Raising a lower bound one operator at a time: 8 electrons in 6 orbitals of methanesulfenic acid with its C–S bond stretched to 3.10 Å

Methanesulfenic acid (CH₄OS, SMILES CSO), with its C–S bond stretched from 1.82 to 3.10 Å. Bond lengths in Å: C–H6 1.09. We keep 8 electrons in 6 atom-centred combinations of RHF/def2-SVP orbitals, and freeze the other 26. They are 1 = s(S), 2 = sp(C→H6), 3 = s(H6), 4 = p(C→S), 5 = p(S→C), 6 = p(S).

Let a_p and b_p remove an up and a down electron from orbital p, and E_pq = a_p†a_q + b_p†b_q. Then H = Σ h_pq E_pq + ½ Σ (pq|rs) (E_pq E_rs − δ_qr E_ps) is defined by these rounded integrals, with h_pq = h_qp and (pq|rs) = (qp|rs) = (rs|pq). Any others are set to zero. That can drop small repulsion integrals. With that and the rounding, this H is only a model of the active space. Energies are in millihartree.
h11 = −3124, h22 = −2319, h33 = −1936, h44 = −2246, h55 = −2657, h66 = −2642, h12 = 4, h13 = −3, h14 = −10, h15 = −138, h16 = −5, h23 = −427, h24 = −101, h25 = 5, h26 = −1, h34 = 5, h35 = −4, h36 = 1, h45 = −33, h46 = −2, h56 = −3
(11|11) = 551, (11|22) = 161, (11|33) = 138, (11|44) = 187, (11|55) = 460, (11|66) = 478, (22|22) = 803, (22|33) = 501, (22|44) = 569, (22|55) = 192, (22|66) = 163, (33|33) = 806, (33|44) = 355, (33|55) = 159, (33|66) = 141, (44|44) = 574, (44|55) = 224, (44|66) = 187, (55|55) = 473, (55|66) = 419, (66|66) = 482
(15|15) = 92, (16|16) = 103, (23|23) = 16, (24|24) = 57, (34|34) = 6, (45|45) = 5, (56|56) = 27
(11|15) = −19, (11|24) = 8, (11|34) = 5, (11|45) = −8, (22|13) = −2, (22|14) = −7, (22|15) = 27, (22|23) = 9, (22|24) = 4, (22|26) = −4, (22|45) = −17, (33|13) = −3, (33|14) = −4, (33|15) = 19, (33|16) = 5, (33|23) = 29, (33|24) = −3, (33|26) = −2, (33|34) = −24, (33|35) = −6, (33|45) = −4, (33|56) = 3, (44|14) = −6, (44|15) = 34, (44|23) = −10, (44|24) = 17, (44|34) = 10, (44|45) = −8, (55|15) = 30, (55|24) = 12, (55|34) = 6, (66|15) = 6, (66|24) = 9, (66|34) = 5, (66|45) = −5
(14|15) = −4, (15|24) = 3, (15|45) = 7, (16|24) = 2, (16|56) = 9, (23|34) = −3, (24|25) = −5, (24|45) = 3

E₀ is the lowest energy of this finite-basis H for N↑ = 4 up and N↓ = 4 down electrons. Write u_p = a_p†a_p and d_p = b_p†b_p for the occupations. ⟨H⟩ is linear in the moments, the expectation values of normal-ordered products, which make up the reduced density matrices (RDMs). As H is real, we can take the state to be real, so that a product and its adjoint have the same moment. We also average every state over exchanging up and down, so that ⟨d1⟩ = ⟨u1⟩ and so on. Minimizing ⟨H⟩ over all values of the moments that meet a chosen set of necessary conditions is a semidefinite program, and gives a lower bound (the variational 2-RDM method, or bootstrap).

The N-representability conditions that we impose are:
- Sum rules: ⟨(N↑ − 4)X⟩ = ⟨(N↓ − 4)X⟩ = 0, where X is 1, a_p†a_q or b_p†b_q.
- Box bounds: a product of occupations has a moment between 0 and 1, and any other moment is within ±0.5.
- ⟨A†A⟩ ≥ 0 for each single operator A that is a product of one or two creators or annihilators.
- The square O†O has ⟨O†O⟩ ≥ 0 for every real combination O of the operators in a chosen basis, so that their moment matrix ⟨A†B⟩ is positive semidefinite. It has a block for each way of changing N↑ and N↓, up to exchanging them: a†a (with b†b and 1), a†b, aa, ba, a†a†, a†b†, a and a†. Complete blocks give the P (pair), Q (hole pair) and G (particle–hole) conditions.

This H is small enough to diagonalize, so we do that first. To make a trial state, we take the main kets of the exact lowest state, and optimize and round their amplitudes. This trial state, which we don't normalize, gives an upper bound. In its kets, pq creates the singlet pair a_p†b_q† + a_q†b_p†, and pp creates a_p†b_p†.
ψ = 200|11 23 45 66⟩ + 181|11 22 45 66⟩ + 145|11 33 45 66⟩ + 116|11 22 55 66⟩ + 107|11 23 55 66⟩ + 68|11 33 55 66⟩ + 67|11 23 44 66⟩ + 58|11 22 44 66⟩ + 54|11 33 44 66⟩ − 19|11 22 35 66⟩ + 12|11 25 33 66⟩ + 11|11 24 35 66⟩ − 9|14 23 55 66⟩ − 8|14 33 55 66⟩ − 7|11 44 55 66⟩ − 7|14 22 55 66⟩ − 6|23 44 55 66⟩ − 5|11 35 44 66⟩ − 5|22 44 55 66⟩ − 5|33 44 55 66⟩ − 4|15 22 44 66⟩ − 4|15 23 44 66⟩ − 3|11 22 34 66⟩ + 3|11 34 55 66⟩ − 3|15 33 44 66⟩ + |11 23 46 55⟩ + |11 33 46 55⟩ − |12 33 45 66⟩ + |13 22 45 66⟩
Its energy is U ≈ −13148.402, and its correlation energy, counted from the determinant of its most occupied natural orbitals, is 74. The orbitals hold 2.00, 1.11, 0.90, 0.92, 1.08 and 2.00 electrons, each rounded separately. By the gap we mean U minus the lower bound, and by a gain or loss a rise or fall of the lower bound. We also solve with complete blocks beforehand, and use that bound and E₀ to judge our progress and decide when to stop.

We start from 79 operators, and add 15 by a quick search that, after each solve, takes the candidate with the highest estimated gain per operator. That gives this basis:
Complete blocks: a, a†
Block a†a: 1, u1, a1†a4, a1†a5, u2, a2†a3, a3†a2, u3, a4†a2, u4, a4†a6, a5†a1, u5, a6†a2, a6†a4, u6, d1, b1†b3, b1†b5, b1†b6, d2, b2†b3, b2†b4, b3†b2, d3, d4, b4†b6, b5†b1, d5, b6†b4, d6
Block a†b: a1†b1, a1†b2, a1†b5, a2†b2, a2†b3, a3†b2, a3†b3, a4†b2, a4†b4, a4†b6, a5†b1, a5†b4, a5†b5, a6†b4, a6†b5, a6†b6
Block aa: a5a1, a3a2, a6a4
Block ba: b1a1, b5a1, b2a2, b3a2, b2a3, b3a3, b4a4, b6a4, b1a5, b5a5, b4a6, b6a6
Block a†a†: a1†a5†, a2†a3†, a4†a6†
Block a†b†: a1†b1†, a1†b5†, a2†b2†, a2†b3†, a2†b4†, a3†b2†, a3†b3†, a3†b4†, a3†b5†, a4†b1†, a4†b4†, a4†b5†, a4†b6†, a5†b1†, a5†b5†, a6†b4†, a6†b6†
The bound is then −13217.4.

At each step we look for single operators or small groups that would rule out the current minimizer, and shortlist them, mainly by cheap estimates that use ψ. We try each candidate by solving again, and keep the one that raises the bound most per operator. Those that we show or work through are picked afterwards: the winner, and a sample that favours large gains and violations. Choices are made before rounding, and ties or very near ties are broken arbitrarily. Gains, losses and computed bounds follow from the rounded gaps, so a very small gain or loss shows as zero. Moments, matrix entries, weights and other diagnostics are each rounded from unrounded values, so they can disagree in the last digits, or show as zero when small. Numbers are computed in floating point unless they are called proved. Proved bounds are rounded outwards, and the windows between them come from the printed numbers, as do percentages. By the minimizer we mean the optimal moments, taken near their analytic centre if they aren't unique.

In tables, O combines the new operators, and perhaps some already in the basis, so that its square has a negative average at the minimizer.

Steps 1 to 12, showing only what we keep:
step | gap | add | O | ⟨O†O⟩ | in ψ | gain
1 | 69.0 | b5†b4 | b2†b4 + b5†b4 − 0.6 d2 | −0.84 | 0.59 | 18.8
2 | 50.2 | a6†a5 | a6†a5 − 0.6 u2 + 0.6 d3 | −1.0 | 0.15 | 12.2
3 | 38.0 | a4†a3 | a4†a3 + 0.9 u5 − 0.6 u1 | −0.76 | 0.48 | 8.7
4 | 29.32 | b4†b5 | b2†b3 − 0.9 d2 + 0.6 b4†b5 − 0.4 d4 | −0.15 | 0.12 | 8.58
5 | 20.74 | b3†b5 | u3 − 0.9 a3†a2 − 0.8 b3†b5 | −0.37 | 0.20 | 4.51
6 | 16.23 | a4†b5 | a6†b6 − 0.8 a4†b5 − 0.6 a5†b5 | −0.073 | 0.013 | 3.25
7 | 12.98 | b3†b4 | b6†b4 − 0.7 b3†b4 − 0.6 b2†b4 | −0.056 | 0.011 | 1.70
8 | 11.28 | a5†a3 | b6†b4 + 0.7 a5†a3 + 0.4 a4†a2 | −0.10 | 0.042 | 1.30
9 | 9.98 | b2†b5 | b2†b5 + b3†b5 − b6†b4 − 0.7 a6†a4 | −0.064 | 0.014 | 0.64
10 | 9.34 | a2†a6 | u3 + 0.7 u2 − 0.7 u6 − 0.24 a3†a2 − 0.2 a2†a6 | −0.0088 | 0.022 | 0.62
11 | 8.72 | a3†a5 | a6†a2 + 0.2 a3†a5 | −0.0085 | 0.012 | 0.55
12 | 8.17 | b4†b2 | a4†a2 − 0.93 a4†a3 − 0.5 b1†b3 + 0.2 a5†a3 + 0.17 b4†b2 − 0.1 u4 | −0.0010 | 0.014 | 0.49

The dual solution is a certificate: it writes ⟨H⟩ as the bound plus nonnegative terms, such as weighted squares. A term's slack is its value in ψ, so the slacks add up to the gap and show where the bound, or ψ, falls short. In a tight certificate, an operator's square can therefore have a large weight only if the operator nearly annihilates ψ. A certificate's split into squares isn't unique, so squares that we quote in different places can come from different splits. If a square averages to −v at the minimizer, forcing it up to zero should raise the bound by about kv²/2, where k is its stiffness. A new operator often gains more than that, since it allows other squares too. One extra solve gives the stiffness of every square: 1/k = gᵀ(∇²Φ)⁻¹g, where g is the gradient of that average with respect to the independent moments, and Φ = −μ Σ log det is the interior-point solver's barrier, summed over the blocks and scalar inequalities, at the central path's point with μ = gap/200.

Step 13. The gap is 7.68. We try 29 candidates, and show 7.
Slack in each block or other part of the certificate, leaving out any that rounds to zero: a†a 5.2, a†b 1.1, ba 0.2, a†b† 0.9, a† 0.3.
Terms with most slack, taking at most one from each block: the square of d2 + 0.87 d3 + 0.5 u2 − 1.15 + … with weight 217 has 1.5; the square of a2†b2 + 0.62 a3†b2 − 0.53 a2†b3 − 0.13 a4†b4 + … with weight 354 has 0.7; the square of a2†b2† + 0.88 a1†b1† + 0.59 a2†b3† + 0.49 a3†b2† + … with weight 76 has 0.6.
The off-diagonal moments that lower the minimizer's energy most, relative to ψ, are ⟨a2†b4†b2a4⟩ = −0.037 (−0.013 in ψ; coefficient 114 in ⟨H⟩, counting every term with this moment), ⟨a2†a4⟩ = 0.027 (0.021 in ψ; coefficient −404 in ⟨H⟩), ⟨a1†a5⟩ = 0.020 (0.016 in ψ; coefficient −552 in ⟨H⟩) and ⟨a2†b2†b4a4⟩ = −0.015 (−0.002 in ψ; coefficient 114 in ⟨H⟩).
add | lowest eigenvector of the enlarged matrix | eigenvalue −v | eigenvector's square in ψ | k | kv²/2 | gain
a1†a2 | 0.8 a1†a2 + 0.5 b5†b4 + 0.3 d4 − 0.2 d5 + … | −0.11 | 0.020 | 0.73 | <0.01 | 0.17
a6†a1 | 0.7 a6†a1 + 0.3 b2†b3 − 0.3 d2 + 0.3 d3 + … | −0.043 | 0.0005 | 54 | 0.05 | 0.49
b3†b1 | 0.5 d1 − 0.5 d3 − 0.4 d2 + 0.06 b3†b1 + … | −0.0020 | 0.0039 | 6000 | 0.01 | 0.54
b5†b6 | 0.5 a2†a3 − 0.4 u2 + 0.4 u3 + 0.3 b5†b6 + … | −0.017 | 0.012 | 270 | 0.04 | 0.42
a2†b4 | 0.9 a1†b5 − 0.5 a2†b4 + 0.1 a5†b5 + 0.08 a4†b5 + … | −0.10 | 0.051 | 2.5 | 0.01 | 0.12
b5a4 | 0.5 b2a2 + 0.5 b4a4 + 0.4 b3a3 − 0.3 b5a4 + … | −0.010 | 0.0012 | 3200 | 0.16 | 0.28
a3†a5† | a1†a5† + 0.08 a3†a5† + … | −0.0016 | 0.0014 | 87000 | 0.11 | 0.37
We keep b3†b1, which moves an electron from s(S) to s(H6).

Step 14. The gap is 7.14. We try 29 candidates, and show 10.
(a) The minimizer has ⟨a1†b4†b5a2⟩ = −0.28 (0.00 in ψ; coefficient 0 in ⟨H⟩), ⟨u1⟩ = 1.00, ⟨u2⟩ = 0.55, ⟨u4⟩ = 0.46, ⟨u5⟩ = 0.55, ⟨u1d4⟩ = 0.46 and ⟨u2d5⟩ = 0.33. For O = a1†b4† + 0.7 a2†b5†,
⟨O†O⟩ = [1 − ⟨u1⟩ − ⟨u4⟩ + ⟨u1d4⟩] + 0.49[1 − ⟨u2⟩ − ⟨u5⟩ + ⟨u2d5⟩] + 1.4⟨a1†b4†b5a2⟩ = 0.00 + 0.11 − 0.39 = −0.28, against 0.11 in ψ.
Adding a1†b4† and a2†b5† would give the enlarged matrix the lowest eigenvalue −0.23, whose eigenvector's square has stiffness 1.0, which suggests a gain of 0.03. They gain 0.17, and separately they gain 0.03 and 0.15.
(b) The minimizer has ⟨a2†b2†b4a4⟩ = −0.0151 (−0.002 in ψ; coefficient 114 in ⟨H⟩), ⟨a2†b2†b5a4⟩ = 0.025 (0.004 in ψ; coefficient −20 in ⟨H⟩), ⟨u2d2⟩ = 0.259, ⟨u2d3⟩ = 0.294, ⟨u4d4⟩ = 0.0506, ⟨u4d5⟩ = 0.413, ⟨d2a2†a3⟩ = 0.2733, ⟨d4a4†a5⟩ = 0.135, ⟨a2†b3†b4a4⟩ = −0.0076 and ⟨a2†b3†b5a4⟩ = 0.015. For O = b4a4 + 0.9 b2a2 − 0.8 b2a3 − 0.4 b4a5,
⟨O†O⟩ = ⟨u4d4⟩ + 0.81⟨u2d2⟩ + 0.64⟨u2d3⟩ + 0.16⟨u4d5⟩ + 1.8⟨a2†b2†b4a4⟩ − 1.6⟨a2†b3†b4a4⟩ − 0.8⟨d4a4†a5⟩ − 1.44⟨d2a2†a3⟩ − 0.72⟨a2†b2†b5a4⟩ + 0.64⟨a2†b3†b5a4⟩ = 0.5146 (diagonal) − 0.5250 (cross terms) = −0.0104, against 0.0062 in ψ.
Adding b4a5 would give eigenvalue −0.010 and stiffness 3100, so we expect 0.16. It gains 0.28.
(c) For O = a4†b1† + 0.7 a5†b2†,
⟨O†O⟩ = [1 − ⟨u1⟩ − ⟨u4⟩ + ⟨u1d4⟩] + 0.49[1 − ⟨u2⟩ − ⟨u5⟩ + ⟨u2d5⟩] + 1.4⟨a1†b4†b5a2⟩ = 0.00 + 0.11 − 0.39 = −0.28, against 0.11 in ψ.
Adding a5†b2† would give eigenvalue −0.19 and stiffness 1.8, so we expect 0.03. It gains 0.04.
Gains from other candidates: a1†a2 → 0.08; a6†a1 → 0.43; b5†b6 → 0.41; a6†b3 → 0.18; b5a4 → 0.28; a4†a5† → 0.02; a4†b3† → 0.28.
We keep a6†a1, which moves an electron from s(S) to p(S). Since a6†a1 puts an electron into the nearly full p(S), it nearly annihilates ψ, and its square averages to about 0 there.

Step 15. The gap is 6.71. We try 29 candidates, and show 13.
(a) The minimizer has ⟨a1†b4†b5a2⟩ = −0.31 (0.00 in ψ; coefficient 0 in ⟨H⟩), ⟨u2⟩ = 0.55, ⟨u4⟩ = 0.46, ⟨u1u2⟩ = 0.55 and ⟨u4u5⟩ = 0.01. For O = a1†a2 + 0.5 b5†b4,
⟨O†O⟩ = [⟨u2⟩ − ⟨u1u2⟩] + 0.25[⟨u4⟩ − ⟨u4u5⟩] + ⟨a1†b4†b5a2⟩ = 0.00 + 0.11 − 0.31 = −0.20, against 0.11 in ψ.
Adding a1†a2 would give eigenvalue −0.23 and stiffness 0.94, so we expect 0.02. It gains 0.08.
(b) The minimizer has ⟨u3a2†a4⟩ = 0.0232 (0.017 in ψ; coefficient 0 in ⟨H⟩), ⟨u2u3⟩ = 0.00209 and ⟨u3u4⟩ = 0.196. For O = a3a2 + 0.1 a4a3,
⟨O†O⟩ = ⟨u2u3⟩ + 0.01⟨u3u4⟩ − 0.2⟨u3a2†a4⟩ = 0.00209 + 0.00196 − 0.00464 = −0.00059, against 0.00060 in ψ.
Adding a4a3 would give eigenvalue −0.00066 and stiffness 220000, so we expect 0.05. It gains 0.06.
(c) The minimizer has ⟨a2†b2†b4a4⟩ = −0.0150 (−0.002 in ψ; coefficient 114 in ⟨H⟩), ⟨a2†b2†b5a4⟩ = 0.025 (0.004 in ψ; coefficient −20 in ⟨H⟩), ⟨u2d2⟩ = 0.259, ⟨u2d3⟩ = 0.294, ⟨u4d4⟩ = 0.0503, ⟨u4d5⟩ = 0.413, ⟨d2a2†a3⟩ = 0.2733, ⟨d4a4†a5⟩ = 0.135, ⟨a2†b3†b4a4⟩ = −0.0074 and ⟨a2†b3†b5a4⟩ = 0.014. For O = b4a4 + 0.9 b2a2 − 0.8 b3a2 − 0.4 b5a4,
⟨O†O⟩ = ⟨u4d4⟩ + 0.81⟨u2d2⟩ + 0.64⟨u2d3⟩ + 0.16⟨u4d5⟩ + 1.8⟨a2†b2†b4a4⟩ − 1.6⟨a2†b3†b4a4⟩ − 0.8⟨d4a4†a5⟩ − 1.44⟨d2a2†a3⟩ − 0.72⟨a2†b2†b5a4⟩ + 0.64⟨a2†b3†b5a4⟩ = 0.5143 (diagonal) − 0.5258 (cross terms) = −0.0115, against 0.0062 in ψ.
Adding b5a4 would give eigenvalue −0.010 and stiffness 3200, so we expect 0.16. It gains 0.27.
Gains from other candidates: a4†a5 → 0.21; a5†a2 → 0.34; b5†b6 → 0.28; a2†b4 → 0.10; a4†b3 → 0.19; a4a2, a6a2 and a5a4 → 0.33; b2a4 → 0.08; a4†b2† → 0.35; a4†b3† → 0.26; a5†b2† → 0.04.
We keep a4†b2†, which puts a pair into sp(C→H6) and p(C→S). The new certificate has a4†b2† in the square of a2†b2† + 0.87 a4†b4† + 0.49 a2†b3† + 0.16 a4†b2† + …, with weight 66, and its cross terms with a4†b2† supply 19 of the coefficient 68 of ⟨d4a2†a4⟩ in ⟨H⟩.

Step 16. The gap is 6.36. We try 29 candidates, and show 11.
(a) The minimizer has ⟨a1†b2†b5a5⟩ = −0.019 (0.000 in ψ; coefficient 0 in ⟨H⟩) and ⟨u1u5⟩ = 0.549 (0.540 in ψ). For A = b1†b5, B = a5†a3 and C = a5†a2,
⟨A†A⟩ = ⟨u5⟩ − ⟨u1u5⟩ = 0.002
⟨A†B⟩ = ⟨a1†b3†b5a5⟩ = 0.005, ⟨B†B⟩ = ⟨u3⟩ − ⟨u3u5⟩ = 0.193
⟨A†C⟩ = ⟨a1†b2†b5a5⟩ = −0.019, ⟨B†C⟩ = ⟨a2†a3⟩ − ⟨u5a2†a3⟩ = 0.218, ⟨C†C⟩ = ⟨u2⟩ − ⟨u2u5⟩ = 0.257
So O = A − 0.7B + 0.6C has ⟨O†O⟩ = −0.024, against 0.0067 in ψ.
Adding a5†a2 would give eigenvalue −0.025 and stiffness 120, so we expect 0.04. It gains 0.45.
(b) The minimizer has ⟨a1†b3†b1a6⟩ = −0.037 (0.00 in ψ; coefficient 0 in ⟨H⟩), ⟨u3⟩ = 0.45, ⟨u6⟩ = 0.99, ⟨u1u3⟩ = 0.45 and ⟨u1u6⟩ = 0.99. For O = a1†a3 + b1†b6,
⟨O†O⟩ = [⟨u3⟩ − ⟨u1u3⟩] + [⟨u6⟩ − ⟨u1u6⟩] + 2⟨a1†b3†b1a6⟩ = 0.000 + 0.000 − 0.074 = −0.074, against 0.0022 in ψ.
Adding a1†a3 would give eigenvalue −0.037 and stiffness 13, so we expect 0.01. It gains 0.04.
(c) The minimizer has ⟨a1†b4†b5a2⟩ = −0.31 (0.00 in ψ; coefficient 0 in ⟨H⟩), ⟨u2⟩ = 0.55, ⟨u4⟩ = 0.46, ⟨u1u2⟩ = 0.55 and ⟨u4u5⟩ = 0.01. For O = a1†a2 + 0.5 b5†b4,
⟨O†O⟩ = [⟨u2⟩ − ⟨u1u2⟩] + 0.25[⟨u4⟩ − ⟨u4u5⟩] + ⟨a1†b4†b5a2⟩ = 0.000 + 0.113 − 0.310 = −0.197, against 0.11 in ψ.
Adding a1†a2 would give eigenvalue −0.22 and stiffness 1.4, so we expect 0.03. It gains 0.10.
Gains from other candidates: a1†a6 → 0.03; a2†b4 → 0.12; b5a4 → 0.32; b4a5 → 0.32; a4†a5† → 0.02; a1†b2† → 0.06; a4†b3† → 0.03; a5†b2† → 0.10.
We keep a5†a2, which moves an electron from sp(C→H6) to p(S→C). The operator a5†a2 − 1.1 a5†a3 takes an electron from the antibonding combination of sp(C→H6) and s(H6), φ2 − 1.1φ3 (where φ_p is orbital p), which holds only 0.011 up electrons. So its square averages to only 0.013 in ψ, against 0.26 for a5†a2 alone. The new certificate has a5†a2 in the square of a4†a2 − 0.9 a4†a3 + 0.82 a5†a2 − 0.62 a5†a3 + 0.91 + …, with weight 25, and its cross terms with a5†a2 supply −41 of the coefficient −48 of ⟨u2a4†a5⟩ in ⟨H⟩.

Step 17. The gap is 5.91. We try 29 candidates, and show 10.
(a) The minimizer has ⟨a1†b4†b5a2⟩ = −0.31 (0.00 in ψ; coefficient 0 in ⟨H⟩), ⟨u1⟩ = 1.00, ⟨u2⟩ = 0.55, ⟨u4⟩ = 0.46, ⟨u5⟩ = 0.55, ⟨u1d4⟩ = 0.46 and ⟨u2d5⟩ = 0.32. For O = a4†b1† + 0.7 a5†b2†,
⟨O†O⟩ = [1 − ⟨u1⟩ − ⟨u4⟩ + ⟨u1d4⟩] + 0.49[1 − ⟨u2⟩ − ⟨u5⟩ + ⟨u2d5⟩] + 1.4⟨a1†b4†b5a2⟩ = 0.00 + 0.11 − 0.43 = −0.32, against 0.11 in ψ.
Adding a5†b2† would give eigenvalue −0.23 and stiffness 2.1, so we expect 0.06. It gains 0.10.
(b) The minimizer has ⟨a2†b2†b4a4⟩ = −0.0132 (−0.002 in ψ; coefficient 114 in ⟨H⟩), ⟨a2†b2†b5a4⟩ = 0.024 (0.004 in ψ; coefficient −20 in ⟨H⟩), ⟨u2d2⟩ = 0.258, ⟨u2d3⟩ = 0.294, ⟨u4d4⟩ = 0.050, ⟨u4d5⟩ = 0.411, ⟨d2a2†a3⟩ = 0.2736, ⟨d4a4†a5⟩ = 0.139, ⟨a2†b3†b4a4⟩ = −0.0063 and ⟨a2†b3†b5a4⟩ = 0.011. For O = b4a4 + 0.8 b2a2 − 0.7 b3a2 − 0.4 b5a4,
⟨O†O⟩ = ⟨u4d4⟩ + 0.64⟨u2d2⟩ + 0.49⟨u2d3⟩ + 0.16⟨u4d5⟩ + 1.6⟨a2†b2†b4a4⟩ − 1.4⟨a2†b3†b4a4⟩ − 0.8⟨d4a4†a5⟩ − 1.12⟨d2a2†a3⟩ − 0.64⟨a2†b2†b5a4⟩ + 0.56⟨a2†b3†b5a4⟩ = 0.4249 (diagonal) − 0.4391 (cross terms) = −0.0142, against 0.0057 in ψ.
Adding b5a4 would give eigenvalue −0.014 and stiffness 3200, so we expect 0.31. It gains 0.42.
(c) The minimizer has ⟨u1u2⟩ = 0.55 and ⟨u4u5⟩ = 0.01. For O = a1†a2 + 0.5 b5†b4,
⟨O†O⟩ = [⟨u2⟩ − ⟨u1u2⟩] + 0.25[⟨u4⟩ − ⟨u4u5⟩] + ⟨a1†b4†b5a2⟩ = 0.00 + 0.11 − 0.31 = −0.20, against 0.11 in ψ.
Adding a1†a2 would give eigenvalue −0.22 and stiffness 1.6, so we expect 0.04. It gains 0.15.
Gains from other candidates: a2†a5 → 0.27; a5†a4 and b1†b2 → 0.38; a2†b4 → 0.10; a4†b1 and a5†b3 → 0.16; a4a1, a4a2 and a5a4 → 0.09; b4a5 → 0.42; a2†a6† → 0.01.
We keep b5a4, which takes a pair from p(C→S) and p(S→C). To see why b4a4 and b5a4 go together, note that b4a4|11 23 44 66⟩ = b5a4|11 23 45 66⟩. These kets have amplitudes 67 and 200 in ψ, so they cancel in b4a4 − 0.34 b5a4. Its square averages to 0.0016 in ψ, against 0.049 for b4a4 alone. The new certificate has b5a4 in the square of b2a2 + 0.98 b4a4 − 0.88 b3a2 − 0.39 b5a4 + …, with weight 21, and its cross terms with b5a4 supply −16 of the coefficient −32 of ⟨d4a4†a5⟩ in ⟨H⟩.

Step 18. The gap is 5.49. We try 29 candidates, and show 10.
Terms with most slack: the square of d2 + 0.86 d3 + 0.69 u3 − 1.7 + … with weight 306 has 1.3; the square of a2†b2 − 0.61 a2†b3 + 0.59 a3†b2 − 0.13 a4†b4 + … with weight 344 has 0.6.
Off the diagonal, the energy is lowered most by ⟨a2†b4†b2a4⟩ = −0.032 (−0.013 in ψ; coefficient 114 in ⟨H⟩), ⟨a2†a4⟩ = 0.026 (0.021 in ψ; coefficient −404 in ⟨H⟩), ⟨a2†b2†b4a4⟩ = −0.010 (−0.002 in ψ; coefficient 114 in ⟨H⟩) and ⟨a1†a5⟩ = 0.0168 (0.0160 in ψ; coefficient −552 in ⟨H⟩).
add | eigenvector | −v | in ψ | k | kv²/2 | gain
a1†a2 | 0.8 a1†a2 + 0.6 b5†b4 + 0.2 d4 − 0.2 d5 + … | −0.23 | 0.044 | 1.7 | 0.04 | 0.18
b5†b6 | 0.5 a2†a3 + 0.4 u3 − 0.4 u2 + 0.3 b5†b6 + … | −0.016 | 0.012 | 410 | 0.05 | 0.27
a2†b4 | 0.8 a1†b5 − 0.6 a2†b4 − 0.06 a6†b5 − 0.05 a4†b4 + … | −0.22 | 0.071 | 2.2 | 0.05 | 0.12
a6†b3 | 0.7 a6†b3 − 0.6 a1†b1 − 0.2 a3†b3 + 0.2 a3†b2 + … | −0.032 | 0.0008 | 1.1 | <0.01 | 0.03
a4a2, a6a2, a5a4 | 0.9 a3a2 + 0.4 a5a4 + 0.07 a4a2 + 0.05 a6a2 + … | −0.0060 | 0.0021 | 1500 | 0.03 | 0.41
b4a2 | 0.5 b3a2 − 0.5 b2a2 − 0.4 b4a4 + 0.09 b4a2 + … | −0.0018 | 0.0011 | 83000 | 0.13 | 0.23
b4a3 | 0.5 b2a2 − 0.5 b3a2 + 0.4 b4a4 − 0.09 b4a3 + … | −0.0017 | 0.0011 | 66000 | 0.10 | 0.17
b2a4 | 0.6 b2a2 − 0.5 b2a3 + 0.4 b4a4 − 0.1 b2a4 + … | −0.0017 | 0.0013 | 82000 | 0.12 | 0.22
a1†b4†, a2†b5† | 0.7 a1†b4† + 0.6 a2†b5† + 0.2 a3†b5† − 0.09 a3†b4† + … | −0.27 | 0.020 | 1.1 | 0.04 | 0.14
a5†b2† | 0.8 a4†b1† + 0.6 a5†b2† + 0.2 a4†b2† − 0.03 a4†b6† + … | −0.24 | 0.049 | 2.2 | 0.06 | 0.11
We keep b5†b6, which moves an electron from p(S) to p(S→C).

Step 19. The gap is 5.22. We try 29 candidates, and show 9.
Slack by part: a†a 3.6, a†b 0.9, ba 0.1, a†b† 0.6.
add | eigenvector | −v | in ψ | k | kv²/2 | gain
a1†a2 | 0.8 a1†a2 + 0.6 b5†b4 + 0.2 d4 − 0.2 d5 + … | −0.24 | 0.046 | 1.6 | 0.05 | 0.19
b2†b6 | 0.4 d3 + 0.4 d2 − 0.3 d6 − 0.07 b2†b6 + … | −0.0017 | 0.0032 | 18000 | 0.03 | 0.28
b4†b1 | 0.4 a6†a2 + 0.4 d1 − 0.3 d2 + 0.1 b4†b1 + … | −0.0027 | 0.0018 | 5400 | 0.02 | 0.23
a4†b1 | 0.7 a5†b1 − 0.6 a4†b2 + 0.4 a4†b1 − 0.2 a5†b5 + … | −0.064 | 0.19 | 3.1 | 0.01 | 0.11
a4†b3 | 0.7 a4†b2 − 0.6 a4†b3 − 0.4 a5†b1 + 0.07 a5†b5 + … | −0.10 | 0.10 | 0.77 | <0.01 | 0.13
a4a3 | a3a2 + 0.1 a4a3 + … | −0.00076 | 0.00063 | 270000 | 0.08 | 0.10
b4a3 | 0.5 b3a2 − 0.5 b2a2 − 0.4 b4a4 + 0.09 b4a3 + … | −0.0017 | 0.0011 | 58000 | 0.08 | 0.16
b2a4 | 0.6 b2a2 − 0.5 b2a3 + 0.4 b4a4 − 0.1 b2a4 + … | −0.0017 | 0.0013 | 73000 | 0.11 | 0.22
a5†b2† | 0.8 a4†b1† + 0.6 a5†b2† + 0.2 a4†b2† + … | −0.26 | 0.049 | 2.1 | 0.07 | 0.12
We keep b2†b6, which moves an electron from p(S) to sp(C→H6).

Step 20. The gap is 4.94. We try 29 candidates, and show 10.
(a) The minimizer has ⟨a2†a5†a6a4⟩ = −0.051 (0.00 in ψ; coefficient 0 in ⟨H⟩), ⟨u4⟩ = 0.46, ⟨u5⟩ = 0.546, ⟨u2u4⟩ = 0.26, ⟨u3u5⟩ = 0.25, ⟨u5u6⟩ = 0.543, ⟨u5a3†a6⟩ = −0.003 and ⟨a2†a5†a4a3⟩ = 0.191. For O = a6†a5 + 0.5 a2†a4 + 0.3 a3†a5,
⟨O†O⟩ = [⟨u5⟩ − ⟨u5u6⟩] + 0.25[⟨u4⟩ − ⟨u2u4⟩] + 0.09[⟨u5⟩ − ⟨u3u5⟩] + ⟨a2†a5†a6a4⟩ − 0.6⟨u5a3†a6⟩ − 0.3⟨a2†a5†a4a3⟩ = 0.003 + 0.050 + 0.027 − 0.051 + 0.002 − 0.057 = −0.026, against 0.021 in ψ.
Adding a2†a4 would give eigenvalue −0.027 and stiffness 83, so we expect 0.03. It gains 0.62.
(b) The minimizer has ⟨a1†b4†b5a2⟩ = −0.34 (0.00 in ψ; coefficient 0 in ⟨H⟩), ⟨u1d5⟩ = 0.54 and ⟨u2d4⟩ = 0.23. For O = a1†b5 − 0.7 a2†b4,
⟨O†O⟩ = [⟨u5⟩ − ⟨u1d5⟩] + 0.49[⟨u4⟩ − ⟨u2d4⟩] + 1.4⟨a1†b4†b5a2⟩ = 0.01 + 0.11 − 0.48 = −0.36, against 0.11 in ψ.
Adding a2†b4 would give eigenvalue −0.25 and stiffness 2.0, so we expect 0.06. It gains 0.09.
(c) The minimizer has ⟨u2⟩ = 0.55, ⟨u1u2⟩ = 0.55 and ⟨u4u5⟩ = 0.01. For O = a1†a2 + 0.5 b5†b4,
⟨O†O⟩ = [⟨u2⟩ − ⟨u1u2⟩] + 0.25[⟨u4⟩ − ⟨u4u5⟩] + ⟨a1†b4†b5a2⟩ = 0.00 + 0.11 − 0.34 = −0.23, against 0.11 in ψ.
Adding a1†a2 would give eigenvalue −0.25 and stiffness 1.5, so we expect 0.05. It gains 0.16.
Gains from other candidates: a4†a5 → 0.20; b6†b2 → 0.03; a4†b3 → 0.13; a2†a5† → 0.11; a2†a5† and a3†a4† → 0.12; a4†a5† → 0.02; a5†b2† → 0.12.
We keep a2†a4, which moves an electron from p(C→S) to sp(C→H6).

Step 21. The gap is 4.32. We try 30 candidates, and show 9.
(a) The minimizer has ⟨a2†b3†b2a3⟩ = 0.29295 (0.289 in ψ; coefficient 32 in ⟨H⟩), ⟨u2d2⟩ = 0.2588, ⟨u2d3⟩ = 0.29333, ⟨u2d4⟩ = 0.24, ⟨d2a2†a3⟩ = 0.2742, ⟨d2a2†a4⟩ = 0.011, ⟨d2a3†a4⟩ = −0.0136 and ⟨a2†b3†b2a4⟩ = 0.0081. For O = b2a3 − 0.65 b3a2 − 0.4 b2a2 + 0.1 b2a4,
⟨O†O⟩ = 1.4225⟨u2d3⟩ + 0.16⟨u2d2⟩ + 0.01⟨u2d4⟩ − 1.3⟨a2†b3†b2a3⟩ − 0.28⟨d2a2†a3⟩ + 0.2⟨d2a3†a4⟩ − 0.13⟨a2†b3†b2a4⟩ − 0.08⟨d2a2†a4⟩ = 0.46107 (diagonal) − 0.46226 (cross terms) = −0.00119, against 0.0016 in ψ.
Adding b2a4 would give eigenvalue −0.0014 and stiffness 150000, so we expect 0.15. It gains 0.25.
(b) For O = b3a2 − b2a3 + 0.1 b4a2,
⟨O†O⟩ = 2⟨u2d3⟩ + 0.01⟨u2d4⟩ − 2⟨a2†b3†b2a3⟩ + 0.2⟨d2a3†a4⟩ − 0.2⟨a2†b3†b2a4⟩ = 0.58666 + 0.00240 − 0.58590 − 0.00272 − 0.00162 = −0.00118, against 0.0027 in ψ.
Adding b4a2 would give eigenvalue −0.0015 and stiffness 110000, so we expect 0.12. It gains 0.25.
Gains from other candidates: a1†a2 → 0.11; b6†b5 → 0.02; a2†b4 → 0.08; a4a2 → 0.14; a4a3 → 0.12; b1a4, b3a4 and b2a5 → 0.25; a5†b2† → 0.05.
We keep b2a4, which takes a pair from sp(C→H6) and p(C→S). The new certificate has b2a4 in the square of b2a3 − 0.67 b2a2 − 0.56 b3a2 + 0.12 b2a4 + …, with weight 174.

With 21 operators added, the bound is −13152.47 and the gap is 4.07. We stop here to keep the program small.

To judge what completing one block would gain, we can add up kv²/2 over the negative eigenvectors that it would have at the last minimizer:
block | lowest eigenvalue | Σ kv²/2 | gain
a†a | −0.25 | 0.04 | 1.13
a†b | −0.22 | 0.02 | 0.55
aa | −0.010 | 0.11 | 0.37
ba | −0.11 | 0.01 | 0.23
a†a† | −0.012 | 0.02 | 0.61
a†b† | −0.22 | 0.03 | 0.51
Completing every block, which gives all of P, Q and G, would leave a gap of 2.109. Adding the T1 and T2 conditions as well, ⟨O†O + OO†⟩ ≥ 0 for every cubic O, would leave 0.300.

The sum-of-squares certificate for the conditions that we chose, rounded to rational numbers and verified in exact arithmetic, proves E₀ ≥ −13152.48. These are some of its main squares:
weight | operator | slack
768 | d2 + 0.63 d3 + 0.49 u2 − 1.61 + … | 0.60
355 | u3 + 0.61 d3 + 0.5 a2†a3 − 1.25 + … | 0.17
252 | u2 − 0.52 a2†a3 + 0.43 a3†a2 − 0.88 + … | 0.21
193 | a2†b2 − 0.75 a2†b3 + 0.56 a3†b2 − 0.15 a4†b4 + … | 0.28
189 | d3 + 0.52 b2†b3 − 0.49 b3†b2 − 0.45 a1†a5 + … | 0.19
177 | b2a3 − 0.67 b2a2 − 0.53 b3a2 − 0.32 b4a4 + … | 0.26
The operator u2 − 1.1 a2†a3 takes an electron from the antibonding combination of sp(C→H6) and s(H6), φ2 − 1.1φ3, which holds only 0.011 up electrons. So its square averages to only 0.022 in ψ, against 0.55 for u2 alone.

With the trial state, we have proved −13152.48 ≤ E₀ ≤ −13148.40, a window of 4.08, or 5.5% of ψ's correlation energy. Our earlier diagonalization gave E₀ ≈ −13148.70, so the lower bound is off by 3.78 and the upper by 0.30.